Intermediate Hamiltonians for a potential that changes its power

In the continuum in three dimensions, H = −∇² + V(r) (ħ = 1, mass ½), with V(r) = 4√(1 + r⁴). Bound the lowest level E with ℓ = 2 and with ℓ = 3, by splitting off a solvable harmonic Hamiltonian H₀ and projecting the rest on N functions. Errors, in brackets, are relative to the kinetic energy.

Bounds are rounded outwards (lower ones down, upper ones up). Errors come from the printed numbers.

Write H = H₀ + W with W > 0. By Cauchy–Schwarz, W ≥ Σ|i⟩(B⁻¹)ᵢⱼ⟨j| for any N functions, where Bᵢⱼ = ⟨i|1/W|j⟩. Bazley takes H₀'s lowest eigenstates, so the levels are bounded below by those of an N×N matrix, but capped at the first level of H₀ that is left out. Ritz's upper bound uses ⟨i|W|j⟩ in place of B⁻¹. Integrals and eigenvalues are enclosed in interval arithmetic, and errors are measured from the middle of a validated node count's interval. The tables give that matrix's lowest eigenvalue, the cap, and the resulting bounds.

For ℓ = 2, 15.23610755 < E < 15.23610756, with a kinetic energy near 6.56, and the next level is between 23.09651 and 23.09652, with a kinetic energy near 10.6. The base potential 4r² leaves W = 4√(1 + r⁴) − 4r². H₀'s levels begin 14, 22 and 30, and its first two reduced radial functions are r³e^(−r²) and (1 − 4r²/7)r³e^(−r²). In the first, ⟨1/W⟩ ≈ 0.954396, whose inverse 1.04778 replaces ⟨W⟩ ≈ 1.27034. For N = 2, with normalized functions, B ≈ [[0.9543964, −0.4366575], [−0.4366575, 1.444444]] and B⁻¹ ≈ [[1.21596, 0.367587], [0.367587, 0.803430]].
N | matrix's lowest | cap | lower | Ritz | lower, next level
1 | 15.048 | 22 | 15.04 (3.0%) | 15.271 (0.53%) | 22.0 (10%)
2 | 15.1982 | 30 | 15.198 (0.58%) | 15.2390 (0.044%) | 22.82 (2.6%)
3 | 15.22696 | 38 | 15.2269 (0.14%) | 15.23654 (0.0066%) | 23.022 (0.70%)
4 | 15.23372 | 46 | 15.2337 (0.037%) | 15.236184 (0.0012%) | 23.074 (0.21%)
6 | 15.235941 | 62 | 15.23594 (0.0026%) | 15.2361104 (0.000043%) | 23.0944 (0.020%)

Lowering the base to 4r² − 12 makes W more nearly constant, but lowers the caps. In its lowest state, ⟨1/W⟩ ≈ 0.0754878, whose inverse 13.2472 replaces ⟨W⟩ ≈ 13.2703. For N = 2, with normalized functions, B ≈ [[0.0754878249, −0.00279320055], [−0.00279320055, 0.0765568920]] and B⁻¹ ≈ [[13.265078, 0.48398023], [0.48398023, 13.079839]].
N | matrix's lowest | cap | lower | Ritz | lower, next level
1 | 15.2472 | 10 | 10.00 (80%) | 15.271 (0.53%) | 10.0 (124%)
2 | 15.235218 | 18 | 15.23521 (0.014%) | 15.2390 (0.044%) | 18.0 (48%)
3 | 15.235716 | 26 | 15.23571 (0.0061%) | 15.23654 (0.0066%) | 23.0946 (0.018%)
4 | 15.235992 | 34 | 15.23599 (0.0018%) | 15.236184 (0.0012%) | 23.09559 (0.0087%)
6 | 15.23609995 | 50 | 15.2360999 (0.00012%) | 15.2361104 (0.000043%) | 23.09641 (0.00099%)
The cap sets the lower bound on E at N = 1.
The lowered base gives the better lower bound on E at N = 2, 3, 4 and 6.

For ℓ = 3, 18.98389189 < E < 18.98389190, with a kinetic energy near 8.61, and the next level is between 26.91299 and 26.91300, with a kinetic energy near 12.7. With the base 4r², H₀'s levels begin 18, 26 and 34, and its first two reduced radial functions are r⁴e^(−r²) and (1 − 4r²/9)r⁴e^(−r²). In the first, ⟨1/W⟩ ≈ 1.18780, whose inverse 0.841893 replaces ⟨W⟩ ≈ 1.00479. For N = 2, with normalized functions, B ≈ [[1.18780, −0.506079], [−0.506079, 1.68282]] and B⁻¹ ≈ [[0.965619, 0.290393], [0.290393, 0.681571]].
N | matrix's lowest | cap | lower | Ritz | lower, next level
1 | 18.842 | 26 | 18.84 (1.7%) | 19.005 (0.25%) | 26.00 (7.2%)
2 | 18.9547 | 34 | 18.954 (0.35%) | 18.9859 (0.023%) | 26.69 (1.8%)
3 | 18.97649 | 42 | 18.9764 (0.087%) | 18.98421 (0.0037%) | 26.853 (0.47%)
4 | 18.98181 | 50 | 18.9818 (0.024%) | 18.983955 (0.00073%) | 26.894 (0.15%)
6 | 18.983708 | 66 | 18.98370 (0.0022%) | 18.9838951 (0.000037%) | 26.9110 (0.016%)

Lowering the base to 4r² − 12 makes W more nearly constant, but lowers the caps. In its lowest state, ⟨1/W⟩ ≈ 0.0769809, whose inverse 12.99024 replaces ⟨W⟩ ≈ 13.0048. For N = 2, with normalized functions, B ≈ [[0.076980853, −0.0022635140], [−0.0022635140, 0.077566429]] and B⁻¹ ≈ [[13.001399, 0.37940187], [0.37940187, 12.903247]].
N | matrix's lowest | cap | lower | Ritz | lower, next level
1 | 18.99024 | 14 | 14.00 (58%) | 19.005 (0.25%) | 14.0 (102%)
2 | 18.983224 | 22 | 18.98322 (0.0078%) | 18.9859 (0.023%) | 22.0 (39%)
3 | 18.983588 | 30 | 18.98358 (0.0036%) | 18.98421 (0.0037%) | 26.9115 (0.012%)
4 | 18.9837926 | 38 | 18.983792 (0.0012%) | 18.983955 (0.00073%) | 26.91224 (0.0059%)
6 | 18.98388298 | 54 | 18.9838829 (0.00010%) | 18.9838951 (0.000037%) | 26.912897 (0.00077%)
The cap sets the lower bound on E at N = 1.
The lowered base gives the better lower bound on E at N = 2, 3, 4 and 6.